Exactly solvable pieces for the spin-1 Heisenberg model on the frustrated bilayer Lieb lattice, J = (1, 1, 1, 1)

Spins 1 sit on the infinite frustrated bilayer Lieb lattice. Its 2D cell has six sites (A1, A2, B1 to B4), and B1(0,−1) is B1 shifted by (0,−1) cells. Each cell's 19 bonds form four symmetry classes:
class 1, J₁ = 1: A1–B1, A1–B1(0,−1), A1–B4, A1–B4(−1,0), A2–B2, A2–B2(0,−1), A2–B3, A2–B3(−1,0) (in a layer, making separate nets)
class 2, J₂ = 1: A1–A2 (rungs, making dimers)
class 3, J₃ = 1: B1–B2, B3–B4 (rungs, making dimers)
class 4, J₄ = 1: A1–B2, A1–B2(0,−1), A1–B3, A1–B3(−1,0), A2–B1, A2–B1(0,−1), A2–B4, A2–B4(−1,0) (diagonals between the layers, making separate nets)
H = Σ J Sᵢ·Sⱼ counts each bond once, with ħ = 1. Bound the ground-state energy per site, e.

Decimal bounds are rounded outwards (lower ones down, upper ones up). Gaps and percentages come from the printed numbers.

Let cₖ be the mean of ⟨S·S⟩ over class k. The classes have 4/3, 1/6, 1/3 and 4/3 bonds per site, so e = (4/3)c₁ + (1/6)c₂ + (1/3)c₃ + (4/3)c₄. An operator inequality on a small piece, averaged over its symmetry copies, constrains c₁, c₂, c₃ and c₄ in any state. Minimizing e under such constraints gives a lower bound. A piece's sites are numbered as listed, and a sum of spins shares its letter with its quantum number.

Single bonds allow −2 ≤ c₁, c₂, c₃, c₄ ≤ 1, so e ≥ −19/3, with the optimum c = (−2, −2, −2, −2).

Stars.
(a) On the five-arm star {B1, A1, A2, B2, A1(0,1), A2(0,1)}, K = S₂+…+S₆ and T = S₁+K give S₁·K = (1/2)T(T+1) − (1/2)K(K+1) − 1, with minimum −6 at (K, T) = (5, 4) (next −5 at (4, 3), then −4 at (3, 2)). Its bonds 1–2, 1–5 (class 1), 1–4 (class 3) and 1–3, 1–6 (class 4) give 2c₁ + c₃ + 2c₄ ≥ −6, which the last optimum's −10 violates.
(b) On the nine-arm star {A1, A2, B1, B2, B3, B4, B1(0,−1), B2(0,−1), B3(−1,0), B4(−1,0)}, K = S₂+…+S₁₀ and T = S₁+K give S₁·K = (1/2)T(T+1) − (1/2)K(K+1) − 1, with minimum −10 at (K, T) = (9, 8) (next −9 at (8, 7), then −8 at (7, 6)). Its bonds 1–3, 1–6, 1–7, 1–10 (class 1), 1–2 (class 2) and 1–4, 1–5, 1–8, 1–9 (class 4) give 4c₁ + c₂ + 4c₄ ≥ −10, which the last optimum's −18 violates.
By (a) and (b), e = (1/3)(2c₁ + c₃ + 2c₄) + (1/6)(4c₁ + c₂ + 4c₄) ≥ −2 − 5/3 = −11/3, now at c = (−1, −1, −3/2, −5/4).

Simplices.
(c) On the tetrahedron {A1, A2, B1, B2}, T = S₁+S₂+S₃+S₄ gives S₁·S₂ + S₁·S₃ + S₁·S₄ + S₂·S₃ + S₂·S₄ + S₃·S₄ = (1/2)T(T+1) − 4, with minimum −4 at T = 0 (next −3 at 1, then −1 at 2). Its bonds 1–3, 2–4 (class 1), 1–2 (class 2), 3–4 (class 3) and 1–4, 2–3 (class 4) give 2c₁ + c₂ + c₃ + 2c₄ ≥ −4, which the last optimum's −7 violates.
The new optimum also rests on a piece of an earlier kind.
(d) On the eight-arm star {A1, B1, B2, B3, B4, B1(0,−1), B2(0,−1), B3(−1,0), B4(−1,0)}, K = S₂+…+S₉ and T = S₁+K give S₁·K = (1/2)T(T+1) − (1/2)K(K+1) − 1, with minimum −9 at (K, T) = (8, 7) (next −8 at (7, 6), then −7 at (6, 5)). Its bonds 1–2, 1–5, 1–6, 1–9 (class 1) and 1–3, 1–4, 1–7, 1–8 (class 4) give 4c₁ + 4c₄ ≥ −9, which the last optimum's −9 just meets.
By c₂ ≤ 1, (d) and (c), e = (1/6)(−c₂) + (1/6)(4c₁ + 4c₄) + (1/3)(2c₁ + c₂ + c₃ + 2c₄) ≥ −1/6 − 3/2 − 4/3 = −3, now at c = (−1, 1, −1/2, −5/4).

Complete multipartite pieces gain nothing, as c = (−1, 1, −1/2, −5/4) still satisfies all 3 inequalities kept for these pieces, which aren't listed here.

Pieces with weighted inner bonds.
(e) On the 6-site piece {A1, A2, B1, B2, B3, B4}, K = S₁+S₂, L = S₃+S₄+S₅+S₆ and T = K+L give 2K·L + 5S₁·S₂ = T(T+1) − L(L+1) + (3/2)K(K+1) − 10, with minimum −15 at (K, L, T) = (1, 4, 3) and (2, 4, 2) (next −13 at (1, 3, 2)). Its bonds 1–3, 1–6, 2–4, 2–5 (class 1), 1–2 (class 2) and 1–4, 1–5, 2–3, 2–6 (class 4), counted with their weights, give 8c₁ + 5c₂ + 8c₄ ≥ −15, which the last optimum's −13 satisfies.
(f) On the four-triangle windmill {A1, B1, B2, B3, B4, B1(0,−1), B2(0,−1), B3(−1,0), B4(−1,0)}, K = S₂+S₃, L = S₄+S₅, M = S₆+S₇, N = S₈+S₉, P = K+L+M+N and T = S₁+P give 2S₁·P + S₈·S₉ + S₆·S₇ + S₄·S₅ + S₂·S₃ = T(T+1) − P(P+1) + (1/2)N(N+1) + (1/2)M(M+1) + (1/2)L(L+1) + (1/2)K(K+1) − 10, with minimum −14 at (K, L, M, N, P, T) = (1, 1, 1, 1, 4, 3), (1, 1, 1, 2, 5, 4), (1, 1, 2, 2, 6, 5), (1, 2, 2, 2, 7, 6) and (2, 2, 2, 2, 8, 7) (next −13), up to swapping like groups of sites. Its four class-1, four class-3 and four class-4 bonds, counted with their weights, give 8c₁ + 4c₃ + 8c₄ ≥ −14, which the last optimum's −20 violates.
By (d), (e) and (f), e = (1/10)(4c₁ + 4c₄) + (1/30)(8c₁ + 5c₂ + 8c₄) + (1/12)(8c₁ + 4c₃ + 8c₄) ≥ −9/10 − 1/2 − 7/6 = −77/30, now at c = (−6/5, 3/5, 1, −21/20).

Trial states give upper bounds.
Put B1, B2, B3 and B4 down and A1 and A2 up in every cell. Then 8 of 8, 0 of 1, 0 of 2 and 8 of 8 bonds are antiparallel, so c = (−1, 1, 1, −1) and e ≤ −13/6 < −2.1666.
On each antiparallel bond, with i up and j down, now apply exp(−2iθ SˣᵢSʸⱼ), and write s = sin θ, u = cos θ. These gates commute, and a partner of spin S shortens a site's mean spin by u^(2S). Summing 2S over a site's partners gives m = 16 (A1, A2) and 8 (B1, B2, B3, B4). With g = uᵐ⁻¹, a gated bond's ⟨S·S⟩ is multiplied by gᵢgⱼ + s(gᵢ + gⱼ), and any other's by u^(2S) for each partner that its ends don't share:
  c₁ = −u²² − su⁷ − su¹⁵
  c₂ = 1
  c₃ = 1
  c₄ = −u²² − su⁷ − su¹⁵
At s = 0.09, c ≈ (−1.08657, 1, 1, −1.08657) and e ≤ −2.3975.

Each row keeps the pieces above it, except in the last column. Gaps run from the exact fractions above to the −2.3975 of the gated state, relative to its magnitude.
pieces added | inequalities kept for these pieces (the strongest for each left side) | e ≥ | gap | e ≥ from these and single bonds
single bonds | 8 | −6.3334 | 164% | −6.3334
stars | 27 | −3.6667 | 53% | −3.6667
simplices | 3 | −3.0000 | 25% | −3.5000
complete multipartite pieces | 3 | −3.0000 | 25% | −3.9584
pieces with weighted inner bonds | 298 | −2.5667 | 7.1% | −2.5667
The last column also rests on:
  c₂ + c₃ + 2c₄ ≥ −6, from equal weights on the square {A1, B1, A2, B2} (opposite corners first)
  2c₁ + c₂ + c₃ ≥ −6, from equal weights on the square {A1, B2, A2, B1} (opposite corners first)
  8c₁ + 8c₄ ≥ −18, from equal weights on the complete bipartite graph of 2 + 8 sites {A1, A2, B1, B2, B3, B4, B1(0,−1), B2(0,−1), B3(−1,0), B4(−1,0)}
  for simplices, e = (1/2)(−c₂) + (1/3)(−c₃) + (2/3)(2c₁ + c₂ + c₃ + 2c₄) ≥ −1/2 − 1/3 − 8/3 = −7/2
  for complete multipartite pieces, e = (1/6)c₃ + (1/12)(c₂ + c₃ + 2c₄) + (1/12)(2c₁ + c₂ + c₃) + (7/48)(8c₁ + 8c₄) ≥ −1/3 − 1/2 − 1/2 − 21/8 = −95/24
  for pieces with weighted inner bonds, e = (1/5)(−c₃) + (1/30)(8c₁ + 5c₂ + 8c₄) + (2/15)(8c₁ + 4c₃ + 8c₄) ≥ −1/5 − 1/2 − 28/15 = −77/30
Of the inequalities kept in all rows together, 322 aren't printed above, as no bound in the table needs them.

So −2.5667 ≤ e ≤ −2.3975. The gated state leaves slack 0.3074 in (d), 2.6149 in (e) and 0.6149 in (f). Multiplied by 1/10, 1/30 and 1/12, that is 18%, 52% and 30% of the gap of 0.1692. With e ≤ −2.3975, single bonds and the lettered inequalities force c₁ ≤ 0.173; c₂ ≥ −0.077; c₃ ≥ 0.154; c₄ ≤ 0.173.